Pairing of 40 active electrons in levels of a periodic 3×3×3 tight-binding lattice: quasi-spin bounds

The model keeps four levels at ε = 0, 3, 6, 9 (in model units), with room for Ω = 1, 6, 12, 8 time-reversed pairs. All 40 electrons are paired (seniority 0). With p_j pairs in level j, and S₊ = Σ S_j₊ creating a pair in any state,
H = 6 p₂ + 12 p₃ + 18 p₄ − G S₊S₋, G = 0.5.
Bound the lowest energy E in this sector.

Bounds are rounded outwards (lower ones down, upper ones up), and the terms that go into them to the safe side. Gaps come from the printed numbers, unless stated otherwise.

The levels are quasi-spins 1/2, 3, 6, 4, with S_j₊S_j₋ = p_j(Ω_j − p_j + 1). The Fermi sea p = (1, 6, 12, 1) gives E ≤ 198 − 0.5·(1·1 + 6·1 + 12·1 + 1·8) = 184.5. The total quasi-spin is ≤ 27/2, so its Casimir gives S₊S₋ ≤ 20·8 = 160 and E ≥ 198 − 0.5·160 = 118. The state φ that attains 160 fills each level to 20/27, and has energy (20/27)·324 − 80 ≤ 160.0.

Schur complement. The state φ draws 20 of 27 places without replacement, so its energy variance is (20·7/26)·[4536/27 − (324/27)²] ≤ 129.24. Orthogonal to φ the quasi-spin is ≤ 25/2, so S₊S₋ ≤ 19·7 and H ≥ 198 − 0.5·133 = 131.5. The lower root of (160 − E)(131.5 − E) = 129.24 gives E ≥ 127.5.

Cauchy–Schwarz. Here the hole ordering S₊S₋ = S₋S₊ + 13 does better. With weights w = 0.024, 0.198, 0.436, 0.342 of sum 1, S₋S₊ ≤ Σ S_j₋S_j₊/w_j, so H ≥ Σ f_j(p_j) − 6.5 with convex f_j:
f₁ = −(0.5/0.024)(p + 1)(1 − p), increments 20.8
f₂ = 6 p − (0.5/0.198)(p + 1)(6 − p), increments −4.1, 0.9, 6.0, 11.1, 16.1, 21.2
f₃ = 12 p − (0.5/0.436)(p + 1)(12 − p), increments 0.5, 2.8, 5.1, 7.4, …, 25.8
f₄ = 18 p − (0.5/0.342)(p + 1)(8 − p), increments 9.2, 12.2, 15.1, 18.0, 20.9, 23.8, 26.8, 29.7
The 20 smallest increments end at 20.9 (next: 21.2) and give p = (1, 5, 9, 5), so E ≥ 0 + 14.84 + 73.59 + 63.68 − 6.5 ≥ 145.6.

Two-level pieces. Write H as a sum of three pieces, each with one step of the spectrum and a share of G, so that E is at least the sum of their minima. With q pairs above level k, a piece is tridiagonal in q, for two quasi-spins that Perron–Frobenius makes maximal.
k | piece | quasi-spins | q | lowest ≥
1 | 6 q − 0.005 S₊S₋ | 1/2, 13 | 19 to 20 | 113.23
2 | 6 q − 0.18 S₊S₋ | 7/2, 10 | 13 to 20 | 54.82
3 | 6 q − 0.315 S₊S₋ | 19/2, 4 | 1 to 8 | −20.20
Piece 1 has diagonal (113.235, 119.3) and off-diagonal −0.005·(√140). Shifted by −113.23, its pivots are 0.00500, 5.4 > 0.
Piece 2 has diagonal (58.02, 64.2, 71.1, 78.72, 87.06, 96.12, 105.9, 116.4) and off-diagonal −0.18·(√686, √1080, √1200, √1088, √810, √456, √140). Shifted by −54.82, its pivots are 3.20, 2.43, 1.91, 3.49, 22.1, 40.1, 50.7, 61 > 0.
Piece 3 has diagonal (−2.505, −3.75, −3.735, −2.46, 0.075, 3.87, 8.925, 15.24) and off-diagonal −0.315·(√266, √648, √1020, √1280, √1350, √1176, √728). Shifted by 20.20, its pivots are 17.7, 15.0, 12.2, 9.42, 6.79, 4.35, 2.32, 4.4 > 0.
Summing all three, E ≥ 147.85.

Barta. No off-diagonal element of H is positive, so E is at least the least local energy Hψ/ψ of any ψ > 0. With the amplitude Π x_j^p_j on each placement of the 20 pairs, Hψ/ψ = Σ 2ε_j p_j − G[20 + (Σ p_j/x_j)(Σ (Ω_j − p_j) x_j)]. For x = 1, 0.785, 0.56, 0.337, the five lowest of the 63 fillings p and the highest are
(1, 6, 12, 1): 198 − 0.5·(20 + 33.0393·2.359) ≥ 149.03
(1, 6, 5, 8): 240 − 0.5·(20 + 41.311·3.92) ≥ 149.03
(0, 0, 12, 8): 288 − 0.5·(20 + 45.168·5.71) ≥ 149.04
(1, 0, 11, 8): 276 − 0.5·(20 + 44.382·5.27) ≥ 149.05
(1, 5, 6, 8): 246 − 0.5·(20 + 41.823·4.145) ≥ 149.32
(0, 4, 12, 4): 240 − 0.5·(20 + 38.394·3.918) ≥ 154.78
So E ≥ 149.03.

The projected BCS state (S₁₊ + 0.74 S₂₊ + 0.5 S₃₊ + 0.31 S₄₊)²⁰|0⟩/20! has a squared norm of about 8.63×10⁻⁷, the t²⁰ coefficient of (1 + t) (1 + 0.5476 t)⁶ (1 + 0.25 t)¹² (1 + 0.0961 t)⁸. It has ⟨p⟩ ≈ 0.934, 5.31, 9.29, 4.46 and, from unrounded values, Σ 2ε_j⟨p_j⟩ ≤ 223.6998 and ⟨S₊S₋⟩ ≥ 144.8755, so E ≤ 223.6998 − 0.5·144.8755 ≤ 151.263. Barta's least and greatest local energies Hψ/ψ for a converged ψ > 0 (63 components, 20 ms) give 151.250 ≤ E ≤ 151.251, with ⟨p⟩ ≈ 0.934, 5.32, 9.34, 4.41. That upper bound is a gain of 33.249 on the sea, of which this projected state misses 0.036%.

The column G = 0.5 gives the gap from each lower bound above to 151.251, as a share of that gain. The other two use their own gains, and retuned, unrounded bounds.
method | G = 0.125 | G = 0.5 | G = 2 | time
Casimir | 1655% | 100% | 18% | <1 ms
Schur | 1626% | 71% | 2.0% | <1 ms
Cauchy–Schwarz | 4.7% | 17% | 12% | 90 ms
two-level pieces | 47% | 10% | 0.70% | 30 ms
Barta | 168% | 6.7% | 0.28% | 30 ms